Relaxation rate of a facilitated spin chain with a softened constraint

In equilibrium the sites of an infinite chain independently hold 0 or 1, with probabilities 4/5 and 1/5. Site i is redrawn at rate 1 if all of {i − 1, i + 1} are 1, and at rate 1/4 otherwise. Bound the generator's gap Δ.

All bounds are rounded outwards (lower ones down, upper ones up). The percentage width comes from the printed bounds, as does the percentage after “at least”, which is rounded down.

Minus the generator is H = Σhᵢ, where hᵢ = g(1 − average over site i), and the rate g depends on the context, which is written with a dot for that site. Comparison with independent sites gives Δ ≥ 1/4.

On 2 free sites (in parentheses) between fixed ones, the nonzero blocks of H are
0(00,01,10,11)0: [[2,−1,−1,0], [−4,5,0,−1], [−4,0,5,−1], [0,−4,−4,8]]/20, eigenvalues 0, 1/4 (×2), 1/2
0(00,01,10,11)1 (and 1 more with this spectrum): [[2,−1,−1,0], [−4,5,0,−1], [−4,0,8,−4], [0,−4,−16,20]]/20, characteristic polynomial x(4x − 1)(20x² − 30x + 7), eigenvalues 0, 1/4, (15 − √85)/20, (15 + √85)/20
1(00,01,10,11)1: [[2,−1,−1,0], [−4,8,0,−4], [−4,0,8,−4], [0,−16,−16,32]]/20, characteristic polynomial x(5x − 2)(10x² − 21x + 5), eigenvalues 0, (21 − √241)/20, 2/5, (21 + √241)/20

On 3 free sites, the slowest blocks of H are
0(000,001,010,011,100,101,110,111)0: [[3,−1,−1,0,−1,0,0,0], [−4,6,0,−1,0,−1,0,0], [−4,0,6,−1,0,0,−1,0], [0,−4,−4,9,0,0,0,−1], [−4,0,0,0,6,−1,−1,0], [0,−4,0,0,−4,12,0,−4], [0,0,−4,0,−4,0,9,−1], [0,0,0,−4,0,−16,−4,24]]/20, characteristic polynomial x(4x − 1)²(2x − 1)²(200x³ − 450x² + 265x − 42), eigenvalues 0, 1/4 (×2), 0.260, 1/2 (×2), 0.568, …
0(000,001,010,011,100,101,110,111)1 (and 1 more with this spectrum): [[3,−1,−1,0,−1,0,0,0], [−4,6,0,−1,0,−1,0,0], [−4,0,9,−4,0,0,−1,0], [0,−4,−16,21,0,0,0,−1], [−4,0,0,0,6,−1,−1,0], [0,−4,0,0,−4,12,0,−4], [0,0,−4,0,−4,0,12,−4], [0,0,0,−4,0,−16,−16,36]]/20, eigenvalues 0, 1/4, 0.261, 0.298, 0.523, …

A short certificate, checked exactly, is M = {h₁,h₂} + ΣᵢΣ_P aᵢ(P) g(P) Pᵢ ≥ 0, where h = Σg(P) P, with one projector P for each context:
context | g | a₁, a₂ | g − Σa
0·0 | 1/4 | 0.02, 0.02 | 0.21
0·1 | 1/4 | −0.05, 0.09 | 0.21
1·0 | 1/4 | 0.05, −0.01 | 0.21
1·1 | 1 | 0.4, 0.39 | 0.21
The anticommutators have total weight 1 at distance 1, as in H², and farther terms commute and have products ≥ 0. So the translates of M add up to at most H² − 0.21H, and Δ ≥ 0.21.

Upper bounds. A test function Σₓe^(ikx)uₓ gives Δ ≤ f/S, its Dirichlet form over its variance, per site. Below, [w] is 1 where the string w occurs and 0 elsewhere. For u = [00] at k = 0, f sums probability × rate × |change|² over one direction of each move that contributes: 0(1→0)0 16/125 × 1/5 × 4; 0(1→0)1 4/125 × 1/5 × 1; 1(1→0)0 4/125 × 1/5 × 1. S is the Fourier sum of the covariances at all distances, and both come from unrounded values. The best few distinct bounds from each length of string, with k the best multiple of π/2 or π/3 for each u:
u | mean | covariance at distance 0, 1, … | k | S | f | Δ ≤
[0] | 4/5 | 4/25 | 0 | 4/25 | 28/625 | 7/25
[00] | 16/25 | 144/625, 64/625 | 0 | 272/625 | 72/625 | 9/34
[01] | 4/25 | 84/625, −16/625 | π | 116/625 | 36/625 | 9/29
[000] | 64/125 | 0.250, 0.147, 0.0655 | 0 | 2112/3125 | 2992/15625 | 17/60
[001] | 16/125 | 0.112, −256/15625, −256/15625 | π/2 | 2256/15625 | 728/15625 | 91/282
[0000] | 256/625 | 0.242, 0.160, 0.0944, 0.0419 | 0 | 0.834 | 0.254 | 0.305
[00000] | 1024/3125 | 0.220, 0.155, 0.102, 0.0604, … | 0 | 0.909 | 0.297 | 0.327
[000000] | 0.262 | 0.193, 0.141, 0.0991, 0.0655, … | 0 | 223678464/244140625 | 78354432/244140625 | 117/334
Optimizing u on 2, 3, 7, 9 sites (2, 4, 64, 256 parameters, 0.4 s) gives Δ ≤ 0.2601, 0.25814, 0.257898, 0.257898 at k = 0.

Lower bounds. Let εₘ be the least nonzero level of m consecutive terms with the worst fixed boundary. Terms more than 1 apart commute, so their products are ≥ 0, and ‖h‖ ≤ 1. Squaring the block and adding its translates, as Knabe did, then gives Δ ≥ (mεₘ − 1)/(m − 1). Gosset and Mozgunov's weights j(m + 1 − j) on the terms give (75/77)(ε₈ − 1/15) at m = 8. More flexibly, a semidefinite program makes Σᵢⱼhᵢhⱼ/(m − |i − j|) − γΣhᵢ/m + Y⊗1 − 1⊗Y ≥ 0 on the block, where Y acts on the excited states of m − 1 terms, within each class of strings that they connect. Over all translates Y cancels and only distant products are missing, so H² ≥ γH and Δ ≥ γ.
m | largest matrix | εₘ ≥ | that boundary | Knabe | Gosset–Mozgunov | unknowns in Y | γ | seconds
2 | 4 | 1/4 | 0…0 | none | none | 4 | 0.225 | 0.01
3 | 8 | 1/4 | 0…0 | none | none | 24 | 0.25771 | 0.01
4 | 16 | 1/4 | 0…0 | none | 5/84 | 112 | 0.257887 | 0.03
5 | 32 | 1/4 | 0…0 | 1/16 | 0.117 | – | not run | <0.01
6 | 64 | 1/4 | 0…0 | 1/10 | 4/27 | – | not run | <0.01
7 | 128 | 0.249999 | 0…0 | 0.124 | 0.166 | – | not run | 0.03
8 | 256 | 0.249999 | 0…0 | 0.142 | 0.178 | – | not run | 0.1

What mattered at m = 4. Each version of that inequality is limited by a worst block state (uncertified), whose products at distance 0, 1, … add up to about the best γ, in units of its energy. With Y = 0 it has 50, ≈0, ≈0, 50% of its energy on successive terms (averaged over degenerate states), whereas Y forces equal shares.
version | % of its energy in the leading contexts | products by distance | γ
Y = 0 | 0·0: 80, 0·1: 10, 1·0: 10 | 0.250, ≈0, ≈0, ≈0 | 0.2499
no products beyond distance 1 | 0·0: 72, 0·1: 13, 1·0: 13, 1·1: 2 | 0.261, −0.006 | 0.2546
full | 0·0: 76.1, 0·1: 11.4, 1·0: 11.4, 1·1: 1.1 | 0.258, −0.002, 0.002, 0.0001 | 0.257887

So 0.257887 ≤ Δ ≤ 0.257898, a width of 0.0043% of the upper bound. The level ε₈ ≤ 0.250001, with 50, ≈0, ≈0, ≈0, ≈0, ≈0, ≈0, 50% of its energy on successive terms (averaged over its degenerate states), lies at least 3.0% below Δ: the ends put it inside the bulk gap.